Weighted clusters for the spin-1 bilinear-biquadratic model on the stacked kagome lattice, J = (1, 1), b = 0.2

Spins 1 sit on the infinite stacked kagome lattice (identical layers directly above each other). Its 3D cell has three sites (A1 to A3), and A2(0,1,0) is A2 shifted by (0,1,0) cells. Each cell's nine bonds form two symmetry classes:
class 1, J₁ = 1: A1–A2, A1–A2(0,1,0), A1–A3, A1–A3(−1,1,0), A2–A3, A2–A3(−1,0,0) (in a layer, making sheets)
class 2, J₂ = 1: A1–A1(0,0,1), A2–A2(0,0,1), A3–A3(0,0,1) (between layers, making chains)
H = Σ J [Sᵢ·Sⱼ + b (Sᵢ·Sⱼ)²] counts each bond once, with b = 0.2 and ħ = 1. Bound the ground-state energy per site, e.

Bounds are rounded outwards (lower ones down, upper ones up), and a tiny safety margin can shift even round values. Gaps and percentages come from the printed numbers.

Let c₁, c₂ be the means of ⟨S·S⟩ over each class and q₁, q₂ those of ⟨(S·S)²⟩ over each class. Then e = 2c₁ + c₂ + 0.4 q₁ + 0.2 q₂. One bond has S·S = −2, −1, 1 at total spin 0, 1, 2, with levels −1.2, −0.8, 1.2. Term by term, e ≥ −3 × 1.2 = −3.6000.

Any state bounds e from above. These repeat a unit along the given cell vectors, perhaps with commuting or disjoint gates on top, so that interval arithmetic can evaluate them on the infinite lattice.
optimized unit | repeated by | e ≤
six unentangled spins | (1,0,0) (0,1,0) (0,0,2) | −0.9777
two 9-site clusters | (1,0,2) (1,−1,−2) (0,1,−2) | −1.1316
two 9-site clusters joined by six 3-site gates | (1,0,2) (1,−1,−2) (0,1,−2) | −1.2192

For Anderson's cluster bound, spread one cell's total couplings, 6 for c₁, 3 for c₂, 1.2 for q₁ and 0.6 for q₂, over the matching terms in a cluster, to make an operator W. Averaged over its symmetry copies, ⟨W⟩ = 3e in the ground state, so e ≥ λ/3 for its lowest eigenvalue λ. The weights can be tuned, and other terms added with weights that cancel over equivalent places, since neither changes that average. These are six of 30 clusters tried with tuned weights, each the best trade-off of bound and simplicity in its size range, except III, picked as a weaker contrast:
I, a class-2 bond with two of its ten neighbours: A1, A1(0,0,1), A2, A3
II, a class-1 triangle with two of its twelve neighbours: A1, A2, A3, A2(0,0,1), A2(0,0,−1)
III, a square with two of its 14 neighbours: A1, A2, A2(0,0,1), A1(0,0,1), A3, A3(0,0,1)
IV, A1 with its six neighbours: A1, A1(0,0,1), A1(0,0,−1), A2, A3, A2(0,1,0), A3(−1,1,0)
V, A1 with its six neighbours and one further site: A1, A2, A3, A2(0,1,0), A3(−1,1,0), A1(0,0,1), A1(0,0,−1), A2(−1,1,0)
VI, A1 with its six neighbours and three further sites: A1, A2, A3, A2(0,1,0), A3(−1,1,0), A1(0,0,1), A1(0,0,−1), A2(−1,1,0), A2(0,1,1), A2(0,1,−1)

The table has certified lower bounds on e, with the number of free weights in brackets. The gap is from a row's best bound to the best trial state's energy, relative to 2.0192, that state's depth below the infinite-temperature energy 0.8.
cluster | sites | bonds by class | equal weights | tuned weights | added pair terms | added four-site terms | gap | seconds
I | 4 | 3+1 | −2.1363 | −1.9184 (2) | none free | none free | 35% | <0.1
II | 5 | 3+2 | −1.9604 | −1.7719 (2) | none free | none free | 27% | 0.2
III | 6 | 6+3 | −1.8889 | none free | none free | none free | 33% | <0.1
IV | 7 | 6+2 | −1.7743 | −1.4883 (2) | none free | none free | 13% | 0.4
V | 8 | 7+2 | −1.8541 | −1.4883 (12) | −1.4877 (26) | −1.4869 (74) | 13% | 3
VI | 10 | 9+4 | −1.9840 | −1.4830 (16) | −1.4632 (40) | not run | 12% | 74
On VI, tuned weights close 66% of the gap from −1.9840 and added pair terms 2.6%. The 5 sites of II beat the 6 of III by 0.117.

Number the sites of IV from 1 to 7. Each row's terms share its weight evenly.
for | terms | equal weight | mean in a ground state of that W | tuned weight
c₁ | 1–4, 1–5, 1–6, 1–7 | 4 | −0.617 | 5.254
c₁ | 4–5, 6–7 | 2 | −1.000 | 0.746
c₂ | 1–2, 1–3 | 3 | −1.252 | 3
q₁ | 1–4, 1–5, 1–6, 1–7 | 0.8 | 1.463 | 1.704
q₁ | 4–5, 6–7 | 0.4 | 1.000 | −0.504
q₂ | 1–2, 1–3 | 0.6 | 2.219 | 0.6
Equal weights let c₁ be −1.000 on 4–5 but −0.617 on the equivalent 1–4. Tuning gives these two terms the weights 0.37 and 1.3, and both means become −0.669 in a mixture of the tuned W's lowest states. For total Sᶻ = 3, 4, 5, 6, 7, W's lowest levels are −4.4659, −4.4659, −4.4659, 1.1637, 10.8000, and no other sector goes below the least of them. With these rounded weights, interval Cholesky factorization proves W ≥ −4.4659, so e ≥ −1.4887. The table's −1.4883 comes from a separate certificate, with the weights tuned to seven decimals.

The best lower bound is the table's entry for VI with added pair terms, whose certificate isn't printed. So −1.4632 ≤ e ≤ −1.2192, which is 0.2415 to 0.4855 below the unentangled state's −0.9777. Diagonalizing 12 sites with periods (1,0,1) (1,−1,−1) (0,1,−2) gives an uncertified −1.0939, which the upper bound rules out for the infinite lattice.
uncertified mean | optimum of cluster VI | best trial state | difference × coefficient in e
c₁ | −0.6590 | −0.6045 | 0.1090
c₂ | −1.1919 | −1.0348 | 0.1571
q₁ | 1.5288 | 1.5437 | 0.0060
q₂ | 2.1765 | 2.0346 | −0.0284
The last column adds up to 0.2437, which differs from cluster VI's gap of 0.2440 owing to rounding.

Retuning cluster IV, without added terms, at other values of b gives these bounds, beside its uncertified means:
b | e ≥ | c₁ | c₂ | q₁ | q₂
−0.4 | −4.9352 | −0.59 | −1.31 | 1.79 | 2.53
−0.2 | −3.7312 | −0.60 | −1.34 | 1.71 | 2.50
0 | −2.5749 | −0.63 | −1.32 | 1.62 | 2.39
0.4 | −0.4927 | −0.69 | −1.02 | 1.42 | 1.90
0.6 | 0.4077 | −0.67 | −0.83 | 1.34 | 1.61
1 | 1.9999 | −0.49 | −0.45 | 1.14 | 1.15
Used as a trial state at another b, the original ground state has energy e + (2q₁ + q₂)(b − 0.2), which can't be below that row's bound. Since e ≤ −1.2192, b = 0.6 gives 2q₁ + q₂ ≥ (0.4077 + 1.2192)/0.4 ≥ 4.067 and b = −0.4 gives 2q₁ + q₂ ≤ (−4.9352 + 1.2192)/(−0.6) ≤ 6.194.